Closed-form bounds for a C₂₃H₁₇ radical with four hexagons in the Hubbard model

The molecule is C₂₃H₁₇, with the SMILES [CH2]c1cccc2c1ccc1cccc(C=Cc3ccccc3)c12. Its 23 carbons, numbered in that order, have one π orbital each, and the 26 bonds are 1–2–…–22, 2–7, 6–23, 10–23, 14–23 and 17–22. The Hamiltonian is H = −t Σ hᵢⱼ + U Σ nᵢ↑nᵢ↓, where hᵢⱼ = Σσ (c†ᵢσ cⱼσ + h.c.) hops along a bond. Here t = 1 and U = 2.4, so energies are in units of t.

We bracket E₀, the lowest energy of this finite lattice model with 23 π electrons, from the bond graph and its spectrum. Working figures are rounded, while bounds come from interval arithmetic.

Bounds are rounded outwards (lower ones down, upper ones up), and working figures to the nearest. Gaps and percentages come from the printed bounds, and a percentage after “at least” is rounded down.

The graph is bipartite, with the 12 atoms 1, 3, 5, 7, 9, 11, 13, 15, 17, 19, 21 and 23 on one sublattice and 11 on the other, so by Lieb's theorem the ground state has spin 1/2. Its adjacency matrix A has one zero eigenvalue, and the others are ±x, where y = x² solves y¹¹ − 26y¹⁰ + 289y⁹ − … − 216 = 0. So x = 2.49135, 2.16650, 2.04798, 1.65689, 1.41421 (twice), 1.20751, 1, 0.92535, 0.80376 and 0.44675. Dropping the repulsion gives E₀ ≥ −2Σx ≥ −31.150.

Langer and Mattis's bound splits H − 13.8 by spin, into two copies of Tσ + 0.6Σsᵢ(nᵢσ − ½), where Tσ is one spin's hopping and sᵢ = 2nᵢ,−σ − 1 = ±1 is conserved. With s the diagonal matrix of those signs, each is at least −½tr√(A² + 0.36 − 0.6(As + sA)). Changing sign on one sublattice reverses only the last term, so by concavity it can be dropped:
E₀ ≥ 13.8 − tr√(A² + 0.36) ≈ 13.8 − 2(2.5626 + 2.2480 + 2.1341 + 1.7622 + 2×1.5362 + 1.3484 + 1.1662 + 1.1028 + 1.0030 + 0.7481) − 0.6 = −21.0956, and the certified bound is E₀ ≥ −21.096.

Counting closed walks avoids the eigenvalues. From tr A² = 52, Jensen's inequality gives E₀ ≥ 13.8 − 23√(52/23 + 0.36) ≥ −23.435. The graph has 26 bonds, 36 two-bond paths, 50 three-bond paths, seven three-armed stars and four 6-cycles, so tr A⁴ = 2×26 + 4×36 = 196 and tr A⁶ = 2×26 + 12×36 + 6×50 + 12×7 + 12×4 = 916. The Gauss rule with these moments of y = x² has nodes at the roots of 451y² − 2719y + 2304, 1.020 and 5.009, with weights 15.845 and 7.155. It can only overestimate √(y + 0.36), whose fourth derivative is negative, so E₀ ≥ −21.393, which recovers 87% of the 2.339 that Jensen lost.

For upper bounds, let the two spins fill the negative levels of −A with opposite staggered potentials ±Δ. At Δ = 0.5, with ω = √(x² + Δ²), each eigenvalue ±x contributes −x²/ω to the hopping energy and Δ/ω to the total staggered moment.

x | eigenvalues | ω | x²/ω | Δ/ω
2.49135 | 2 | 2.54103 | 2.44264 | 0.19677
2.16650 | 2 | 2.22345 | 2.11101 | 0.22488
2.04798 | 2 | 2.10813 | 1.98955 | 0.23718
1.65689 | 2 | 1.73069 | 1.58624 | 0.28890
1.41421 | 4 | 1.50000 | 1.33333 | 0.33333
1.20751 | 2 | 1.30694 | 1.11564 | 0.38257
1.00000 | 2 | 1.11803 | 0.89443 | 0.44722
0.92535 | 2 | 1.05179 | 0.81411 | 0.47538
0.80376 | 2 | 0.94659 | 0.68248 | 0.52821
0.44675 | 2 | 0.67051 | 0.29766 | 0.74570
0.00000 | 1 | 0.50000 | 0.00000 | 1.00000

The hopping energy is −29.20084, and the moment per atom is m = 0.408128. Each atom's double occupancy is (1 − mᵢ²)/4, and uneven moments only lower the total, so this spin-density wave's repulsion is at most 13.8(1 − m²) ≈ 11.50136, and E₀ ≤ −17.699. A self-consistent unrestricted determinant reaches −17.802, with |n↑ − n↓| = 0.75 (1), 0.47 (16), 0.45 (15), 0.44 (3), 0.42 (5), 0.40 (11), 0.39 (9, 13), 0.37 (8), 0.36 (4), 0.34 (18, 22), 0.33 (2, 12), 0.32 (20), 0.30 (7, 14), 0.29 (19, 21, 23), 0.28 (6) and 0.25 (10, 17) on the atoms in brackets.

A product of singlets puts the six-electron ground state on the hexagons {2, 3, 4, 5, 6, 7}, {10, 11, 12, 13, 14, 23} and {17, 18, 19, 20, 21, 22} (at most −4.9928 each) and the two-electron one on 8–9 and 15–16 (1.2 − √5.44 = −1.1324 each), and leaves one electron on atom 1. The other six bonds average to zero, so E₀ ≤ −17.243.

With the unrestricted determinant, −21.096 ≤ E₀ ≤ −17.802, a gap of 19% of that state's binding energy from separate atoms. A matrix-product state of bond dimension 200 reaches −19.728, so at least 58% of that gap is on the upper side. Redoing the closed-form constructions at other U gives:

U | E₀ ≥ | ≤ spin-density wave | ≤ product of singlets | gap to the best of these
0.5 | −28.551 | −28.279 | −25.356 | 0.96%
1 | −26.244 | −25.417 | −22.926 | 3.3%
2 | −22.395 | −19.773 | −18.700 | 13%
4 | −16.944 | −11.957 | −12.662 | 34%
8 | −10.966 | −6.353 | −7.088 | 55%
16 | −6.164 | −3.230 | −3.673 | 68%